The order of the levels of the Hellmann pseudopotential

In the continuum in three dimensions, H = −½∇² + V(r) in atomic units, with V(r) = −1/r + 5e^(−0.5r)/r. A level's label starts with its number of radial nodes plus ℓ + 1. In what order do the lowest levels come, and how short a proof does each step have?

Bounds are rounded outwards (lower ones down, upper ones up), and each staircase's heights away from the curve that it bounds, sometimes with an extra margin. Gaps between levels come from the printed numbers.

At a fixed energy ε, w = √r times the radial function obeys w″ = Qw in the variable ln r, with Q = (ℓ + ½)² + 2r²(V − ε). By Sturm's theorem its zeros count the sector's levels below ε, and raising Q can only remove zeros. So a staircase above Q can prove that one level is below ε, and a staircase below Q that the next is above. The table lists consecutive levels from a validated integration, with the running number of states, not counting spin. It then gives the gap to the next level, between the middles of their intervals and relative to the lower one's binding energy, a separating ε, and the fewest steps found for the two staircases, with at most 60 each and round radii.

level | E between | states | gap | ε | steps
1s | −0.08281 and −0.08280 | 1 | 19% | −0.075 | 11 + 6
2p | −0.06737 and −0.06736 | 4 | 30% | −0.053 | 6 + 5
3d | −0.04695 and −0.04694 | 9 | 9.2% | −0.045 | 21 + 29
2s | −0.04264 and −0.04263 | 10 | 15% | −0.039 | 19 + 18
3p | −0.03610 and −0.03609 | 13 | 16% | −0.033 | 18 + 5
4f | −0.03037 and −0.03036 | 20 | 10% | −0.029 | 17 + 19
4d | −0.02724 and −0.02723 | 25 | 5.9% | – | none found
3s | −0.02564 and −0.02563 | 26 | 13% | −0.024 | 28 + 23
4p | −0.02242 and −0.02241 | 29 | – | – | –

Two of these pairs of staircases are written out below. On a step of height ±k², let a be k times its length in ln r. Then y = w′/w becomes k(y + k tanh a)/(k + y tanh a) for +k², and k(y − k tan a)/(k + y tan a) for −k². A finite first step starts w at y = k, and the last step adds a zero if it's entered with y < −k. A wall is an infinitely high step, which starts w at zero or ends the count. Each row gives the radius where a step ends, its height (proved in interval arithmetic), a, the new y and the zeros so far. The proof itself uses unrounded a and y.

For 3p < −0.033, Q = 2.25 − 2r + 0.066r² + 10r e^(−0.5r), and a staircase above Q must give at least two zeros:
r | height | a | y | zeros
3.2 | 6.6 | – | 2.569 | 0
4.2 | 3 | 0.4710 | 2.016 | 0
4.9 | 0.2 | 0.06894 | 1.562 | 0
5.5 | −1.7 | 0.1506 | 1.155 | 0
6.1 | −3.2 | 0.1852 | 0.7310 | 0
6.8 | −4.6 | 0.2330 | 0.2054 | 0
7.6 | −6 | 0.2724 | −0.4680 | 0
8.7 | −7.4 | 0.3677 | −1.624 | 0
12.5 | −9 | 1.087 | 240.4 | 1
18.5 | −12.1 | 1.364 | 0.6784 | 1
20.5 | −11 | 0.3405 | −0.4630 | 1
22.5 | −9.3 | 0.2839 | −1.415 | 1
24.5 | −7.1 | 0.2269 | −2.315 | 1
27 | −3.6 | 0.1844 | −3.454 | 1
30 | 1.7 | 0.1374 | −5.132 | 1
35 | 13.2 | 0.5601 | −11.64 | 1
48 | 58.4 | 2.414 | 8.256 | 2
∞ | wall | – | – | 2

For 4f > −0.033, Q = 12.25 − 2r + 0.066r² + 10r e^(−0.5r), and a staircase below Q must give no zeros:
r | height | a | y | zeros
7.3 | 3.06 | – | 1.749 | 0
10 | −0.48 | 0.2180 | 1.023 | 0
22.5 | −2.83 | 1.364 | −1.795 | 0
29 | 0.66 | 0.2062 | −2.958 | 0
∞ | 9.75 | – | k ≈ 3.122 | 0

For 4f < −0.029, Q = 12.25 − 2r + 0.058r² + 10r e^(−0.5r), and a staircase above Q must give at least one zero:
r | height | a | y | zeros
5.6 | 16.54 | – | 4.067 | 0
7.3 | 6.28 | 0.6644 | 2.842 | 0
8.6 | 2.64 | 0.2663 | 2.244 | 0
9.8 | 0.51 | 0.09328 | 1.788 | 0
11 | −1.04 | 0.1178 | 1.381 | 0
12 | −2.28 | 0.1314 | 1.054 | 0
13.5 | −3.1 | 0.2074 | 0.6069 | 0
15 | −4.02 | 0.2112 | 0.1662 | 0
19.5 | −4.61 | 0.5633 | −1.134 | 0
21.5 | −3.93 | 0.1936 | −1.715 | 0
23.5 | −2.71 | 0.1464 | −2.314 | 0
25.5 | −1.03 | 0.08289 | −2.959 | 0
28 | 1.73 | 0.1230 | −3.861 | 0
31 | 5.99 | 0.2491 | −5.306 | 0
36 | 15.42 | 0.5872 | −11.28 | 0
49 | 53.51 | 2.255 | 8.111 | 1
∞ | wall | – | – | 1

For 4d > −0.029, Q = 6.25 − 2r + 0.058r² + 10r e^(−0.5r), and a staircase below Q must give at most one zero:
r | height | a | y | zeros
3.8 | 5.1 | – | 2.258 | 0
4.7 | 2.6 | 0.3427 | 1.908 | 0
5.5 | 0.5 | 0.1111 | 1.530 | 0
6.3 | −1.4 | 0.1607 | 1.106 | 0
7 | −2.8 | 0.1763 | 0.7229 | 0
7.7 | −4.1 | 0.1930 | 0.3059 | 0
8.6 | −5.5 | 0.2592 | −0.3055 | 0
9.5 | −6.7 | 0.2576 | −1.019 | 0
10.5 | −7.9 | 0.2813 | −2.046 | 0
12 | −9.2 | 0.4050 | −4.707 | 0
22 | −11 | 2.010 | 0.5838 | 1
24.5 | −9.7 | 0.3352 | −0.4704 | 1
27 | −8 | 0.2748 | −1.330 | 1
29.5 | −5.5 | 0.2077 | −2.072 | 1
32 | −2.3 | 0.1234 | −2.721 | 1
35 | 1.6 | 0.1134 | −3.405 | 1
40 | 7.2 | 0.3583 | −4.404 | 1
53 | 19 | 1.227 | −4.914 | 1
∞ | 63.1 | – | k ≈ 7.944 | 1